Bottom of the lowest band, from local energies, in a body-centred cubic lattice with space group I432

A particle in the infinite continuum has H = −∇² + V, where

V = −3 C₁
C₁ = sin 3x sin 2y sin z − sin 3x sin y sin 2z + cyclic

Lengths are in units of a/2π and energies of (2πħ/a)²/2m, for a cube of side a. Reciprocal vectors G = (h, j, l) have integer entries with h + j + l even, and |G|² = h² + j² + l². Bound the least energy E₀, which is measured from V's mean. “+ cyclic” adds the two images, under x → y → z → x, of all the terms before it in its sum.

Bounds are rounded outwards (lower ones down, upper ones up). Percentages come from the printed numbers.

Term by term V ≥ −(3×6) = −18, and subdividing the cell proves V ≥ v = −8.93. To improve on E₀ ≥ −8.93, write H = (∇ + ∇S)†·(∇ + ∇S) + ε, with S real and periodic. Here ε = V + ∇²S − |∇S|² is the local energy of exp(−S). The first term is nonnegative and annihilates exp(−S), so min ε ≤ E₀ ≤ max ε (Barta).

Build S from C₁. Each symmetrized wave C below has −∇²C = tC, so its coefficient in ∇Cᵢ·∇Cⱼ is that in CᵢCⱼ times (tᵢ + tⱼ − t)/2.

wave | t | size at most
C₁ | 14 | 6
C₂ = cos(x + y) + cos(x − y) + cyclic | 2 | 6
C₃ = cos 2x + cos 2y + cos 2z | 4 | 3
C₄ = cos 2x cos y cos z + cyclic | 6 | 3
C₅ = cos(2x + 2y) + cos(2x − 2y) + cyclic | 8 | 6
C₆ = cos 3x cos y + cos 3x cos z + cyclic | 10 | 6
C₇ = cos 3x cos 2y cos z + cos 3x cos y cos 2z + cyclic | 14 | 6
C₈ = cos 4x + cos 4y + cos 4z | 16 | 3
C₉ = cos 4x cos y cos z + cyclic | 18 | 3
C₁₀ = cos(3x + 3y) + cos(3x − 3y) + cyclic | 18 | 6
C₁₁ = cos 4x cos 2y + cos 4x cos 2z + cyclic | 20 | 6
C₁₂ = cos 4x cos 2y cos 2z + cyclic | 24 | 3
C₁₃ = cos 5x cos y + cos 5x cos z + cyclic | 26 | 6
C₁₄ = cos 4x cos 3y cos z + cos 4x cos y cos 3z + cyclic | 26 | 6
C₁₅ = cos 5x cos 2y cos z + cos 5x cos y cos 2z + cyclic | 30 | 6
C₁₆ = cos(4x + 4y) + cos(4x − 4y) + cyclic | 32 | 6
C₁₇ = cos 6x + cos 6y + cos 6z | 36 | 3
C₁₈ = cos 4x cos 4y cos 2z + cyclic | 36 | 3
C₁₉ = cos 6x cos y cos z + cyclic | 38 | 3
C₂₀ = cos 5x cos 3y cos 2z + cos 5x cos 2y cos 3z + cyclic | 38 | 6
C₂₁ = cos 6x cos 2y + cos 6x cos 2z + cyclic | 40 | 6
C₂₂ = cos 5x cos 4y cos z + cos 5x cos y cos 4z + cyclic | 42 | 6
C₂₃ = cos 6x cos 3y cos z + cos 6x cos y cos 3z + cyclic | 46 | 6
C₂₄ = cos 4x cos 4y cos 4z | 48 | 1
C₂₅ = cos(5x + 5y) + cos(5x − 5y) + cyclic | 50 | 6
C₂₆ = cos 5x cos 4y cos 3z + cos 5x cos 3y cos 4z + cyclic | 50 | 6
C₂₇ = cos 6x cos 4y + cos 6x cos 4z + cyclic | 52 | 6
C₂₈ = cos 6x cos 3y cos 3z + cyclic | 54 | 3
C₂₉ = cos 5x cos 5y cos 2z + cyclic | 54 | 3
C₃₀ = cos 6x cos 4y cos 2z + cos 6x cos 2y cos 4z + cyclic | 56 | 6

C₁² = 3/4 − (1/4) C₂ − (1/4) C₃ + (3/4) C₄ − (1/8) C₅ + (1/4) C₆ − (1/4) C₇ − (1/4) C₈ − (1/2) C₉ − (1/8) C₁₀ + (3/8) C₁₁ + (1/4) C₁₂ + (1/4) C₁₃ + (1/4) C₁₄ − (1/2) C₁₅ − (1/8) C₁₆ − (1/4) C₁₇ − (1/2) C₁₈ + (1/4) C₁₉ + (1/4) C₂₀ + (1/8) C₂₁ + (1/4) C₂₂ − (1/4) C₂₃ + (3/4) C₂₄ − (1/8) C₂₅ − (1/4) C₂₆ + (1/8) C₂₇ + (1/4) C₂₈ + (1/4) C₂₉ − (1/8) C₃₀, so |∇C₁|² = 21/2 − (13/4) C₂ − 3 C₃ + (33/4) C₄ − (5/4) C₅ + (9/4) C₆ − (7/4) C₇ − (3/2) C₈ − (5/2) C₉ − (5/8) C₁₀ + (3/2) C₁₁ + (1/2) C₁₂ + (1/4) C₁₃ + (1/4) C₁₄ + (1/2) C₁₅ + (1/4) C₁₆ + C₁₇ + 2 C₁₈ − (5/4) C₁₉ − (5/4) C₂₀ − (3/4) C₂₁ − (7/4) C₂₂ + (9/4) C₂₃ − (15/2) C₂₄ + (11/8) C₂₅ + (11/4) C₂₆ − (3/2) C₂₇ − (13/4) C₂₈ − (13/4) C₂₉ + (7/4) C₃₀

For S = s₁C₁, ε has mean −10.5 s₁², and its terms include C₁ times −3 − 14 s₁.

The coefficient −3/14 would make ∇²S cancel V. Tuned for a term-by-term estimate, S = −0.17 C₁ gives
ε = −0.30345 − 0.62 C₁ + 0.093925 C₂ + 0.0867 C₃ − 0.238425 C₄ + 0.036125 C₅ − 0.065025 C₆ + 0.050575 C₇ + 0.04335 C₈ + 0.07225 C₉ + 0.0180625 C₁₀ − 0.04335 C₁₁ − 0.01445 C₁₂ − 0.007225 C₁₃ − 0.007225 C₁₄ − 0.01445 C₁₅ − 0.007225 C₁₆ − 0.0289 C₁₇ − 0.0578 C₁₈ + 0.036125 C₁₉ + 0.036125 C₂₀ + 0.021675 C₂₁ + 0.050575 C₂₂ − 0.065025 C₂₃ + 0.21675 C₂₄ − 0.0397375 C₂₅ − 0.079475 C₂₆ + 0.04335 C₂₇ + 0.093925 C₂₈ + 0.093925 C₂₉ − 0.050575 C₃₀.
The waves add up to at most 10.6127 in size, so E₀ ≥ −10.917, which is no better than v.

Tuned for the true minimum, S = −0.18 C₁ gives
ε = −0.3402 − 0.48 C₁ + 0.1053 C₂ + 0.0972 C₃ − 0.2673 C₄ + 0.0405 C₅ − 0.0729 C₆ + 0.0567 C₇ + 0.0486 C₈ + 0.081 C₉ + 0.02025 C₁₀ − 0.0486 C₁₁ − 0.0162 C₁₂ − 0.0081 C₁₃ − 0.0081 C₁₄ − 0.0162 C₁₅ − 0.0081 C₁₆ − 0.0324 C₁₇ − 0.0648 C₁₈ + 0.0405 C₁₉ + 0.0405 C₂₀ + 0.0243 C₂₁ + 0.0567 C₂₂ − 0.0729 C₂₃ + 0.243 C₂₄ − 0.04455 C₂₅ − 0.0891 C₂₆ + 0.0486 C₂₇ + 0.1053 C₂₈ + 0.1053 C₂₉ − 0.0567 C₃₀.
Subdivision proves −2.162 ≤ ε ≤ 1.43 everywhere.

Since min ε is concave in S, it can be maximized numerically, and then proved by subdivision. The listed waves join S in order of their terms' sizes in the last ε above. The shortfall is measured from the upper end of −0.555 ≤ E₀ ≤ −0.554, which Ritz's method and a Schur complement give in 526 fully symmetric functions (the ground state is positive, so it has that symmetry).

waves in S | rounded coefficient of C₁ | E₀ ≥ | relative shortfall | time
C₁ | −0.18 | −2.159 | 290% | 1.0 s
+ C₂, C₄ | −0.18 | −1.844 | 233% | 0.6 s
+ C₆, C₂₃, C₂₆ | −0.19 | −1.412 | 155% | 0.8 s
+ C₇, C₂₂, C₂₈, C₂₉, C₃₀ | −0.20 | −1.247 | 125% | 1.0 s
+ C₃, C₅, C₈, C₉, C₁₀, C₁₁, C₁₂, C₁₃, C₁₄, C₁₅, C₁₆, C₁₇, C₁₈, C₁₉, C₂₀, C₂₁, C₂₄, C₂₅, C₂₇ | −0.21 | −0.766 | 38% | 1.7 s

Second-order perturbation theory gives −3²×(3/4)/14 ≈ −0.4821, which is provably too high, by about 13% of |E₀|.

Scale V by λ, and compare the first row's bound and relative shortfall with those of the Schur complement on the 9 functions of least t, which lowers λV among the rest to a floor proved afresh for each λ. Barta's bounds use the unrounded coefficients.

λ | E₀ at most | floor of λV | rounded coefficient in S | Barta | Schur
0.25 | −0.0304300 | −2.24 | −0.052 | −0.1654 (444%) | −0.0304389 (0.029%)
1 | −0.554 | −8.93 | −0.18 | −2.159 (290%) | −0.571 (3.1%)
4 | −11.7 | −35.7 | −0.45 | −17.8 (52%) | −22.6 (93%)
16 | −91.3 | −143 | −1.0 | −101.3 (11%) | −148.1 (62%)

Barta's bound is the higher only at λ = 4 and 16.